Density-matrix conditions for a 3×3 torus in the Hubbard model

The nine sites have one orbital each, and the 18 bonds are 1–2–3, 4–5–6, 7–8–9, 1–3, 1–4, 1–7, 2–5, 2–8, 3–6, 3–9, 4–6, 4–7, 5–8, 6–9 and 7–9. The Hamiltonian is H = −t Σ hᵢⱼ + U Σ nᵢ↑nᵢ↓, where hᵢⱼ = Σσ (c†ᵢσ cⱼσ + h.c.) hops along a bond. Here t = 1 and U = 8, so energies are in units of t.

We bound E₀, the lowest energy of this finite lattice model with 11 electrons and any spin, by minimizing ⟨H⟩ under conditions that every two-electron density matrix obeys. The dual solutions are verified in interval arithmetic.

Bounds are rounded outwards (lower ones down, upper ones up, after a tiny safety margin that can shift even round values). Gaps, gains and their percentages come from the printed numbers.

The one-electron levels are −4, −1 (four times) and 2 (four times), so 11 free electrons leave an open shell, with one in the four orbitals at 2. The best determinant found gives E₀ ≤ 9.573 and a Lanczos vector of spin 1/2 over 10,584 determinants gives E₀ ≤ 7.613, a correlation energy of 1.960.

Averaged over spin rotations and the 72 permutations of the sites that preserve H, the one- and two-electron density matrices have 48 distinct entries, which fix ⟨H⟩ and are tied by ⟨Σnᵢ⟩ = 11 and ⟨c†c(Σnᵢ − 11)⟩ = 0. Condition D asks for ⟨A†A⟩ ≥ 0 for every combination A of products cc, which gives blocks of 45 singlet and 36 triplet pairs. Alone, it lets all 55 electron pairs take the ground state of two electrons with the one-body terms divided by 10. That energy is at least −0.7194 for a singlet and −0.5001 for a triplet, so E₀ ≥ 55×(−0.7194) = −39.5670. This puts 9.85 electrons in one orbital.

Q does the same for c†c†, and G for c†c less a constant, with 81 charge and 81 spin operators. T1 and T2 ask for ⟨A†A + AA†⟩ ≥ 0 with A made of ccc or of c†cc, in which three-electron terms cancel; T2 has 729 spin-½ and 324 spin-3/2 operators. Symmetry splits the blocks further.

conditions | largest block | seconds | E₀ ≥ | gap/correlation energy
DQ | 17 | 0.08 | 4.263 | 171%
DG | 25 | 0.2 | 3.830 | 193%
DQG | 25 | 0.2 | 6.231 | 71%
DQG + T1 | 64 | 0.5 | 6.600 | 52%
DQG + T2 terms within a bond | 40 | 0.2 | 6.258 | 69%
DQG + T2 terms on any two sites | 67 | 0.4 | 6.334 | 65%
DQG + T1 + T2 | 196 | 4.8 | 6.894 | 37%
DQG at Sᶻ = ½, without the spin average | 49 | 0.7 | 6.334 | 65%

The optima found violate the missing conditions by these lowest eigenvalues, for A with a unit vector of coefficients over distinct products of spin orbitals.

optimum | Q (singlet, triplet) | G (charge, spin) | T1 (spin ½, 3/2) | T2 (spin ½, 3/2)
D | −4.0, −4.0 | −5.5, −44 | −4.2, −4.2 | −44, −44
DQ | imposed | −0.17, −0.31 | −0.072, −0.057 | −0.32, −0.33
DG | −0.28, −0.078 | imposed | −0.16, −0.13 | −0.27, −0.15
DQG | imposed | imposed | −0.062, −0.053 | −0.070, −0.051
DQG + T1 | imposed | imposed | imposed | −0.024, −0.033

A most violated T2 operator at the DQG optimum has 0%, 19% and 81% of its weight on one, two and three sites. Of the 0.663 that T1 and T2 gain together, T1 alone brings 56% and T2 within bonds 4%. Taking one block out of DQG lowers its unrounded bound by 1.838 for Q's singlets, 0.308 for G's spin block, 0.165 for Q's triplets, 0.078 for D's singlets and 0.026 for G's charge block, and by under 0.001 for D's triplets. Some of the uncertified optimal moments compare with the symmetry-averaged trial state's as follows.

moment | DQ | DQG | all five | trial state
⟨n₁↑n₁↓⟩ | 0.229 | 0.239 | 0.245 | 0.253
⟨h₁₂⟩ | 0.679 | 0.608 | 0.598 | 0.588
⟨S₁·S₂⟩ | −0.180 | −0.079 | −0.086 | −0.079
natural occupation 5 | 1.887 | 1.779 | 1.768 | 1.769
natural occupation 6 | 0.381 | 0.488 | 0.501 | 0.507
natural occupation 7 | 0.381 | 0.488 | 0.501 | 0.507

As U varies, the first three rungs give these lower bounds.

U | best determinant | trial spin | E₀ ≤ | DQ | DG | DQG | last gap/correlation energy
−4 | −27.577 | 1/2 | −28.869 | −94.125 | −30.831 | −30.212 | 104%
1 | −10.678 | 1/2 | −10.761 | −11.104 | −11.010 | −10.824 | 76%
2 | −7.384 | 1/2 | −7.709 | −8.633 | −8.374 | −7.939 | 71%
4 | −0.997 | 1/2 | −2.115 | −4.141 | −3.740 | −2.787 | 60%
8 | 9.573 | 1/2 | 7.613 | 4.263 | 3.830 | 6.231 | 71%
16 | 26.312 | 1/2 | 24.807 | 20.533 | 16.031 | 22.844 | 130%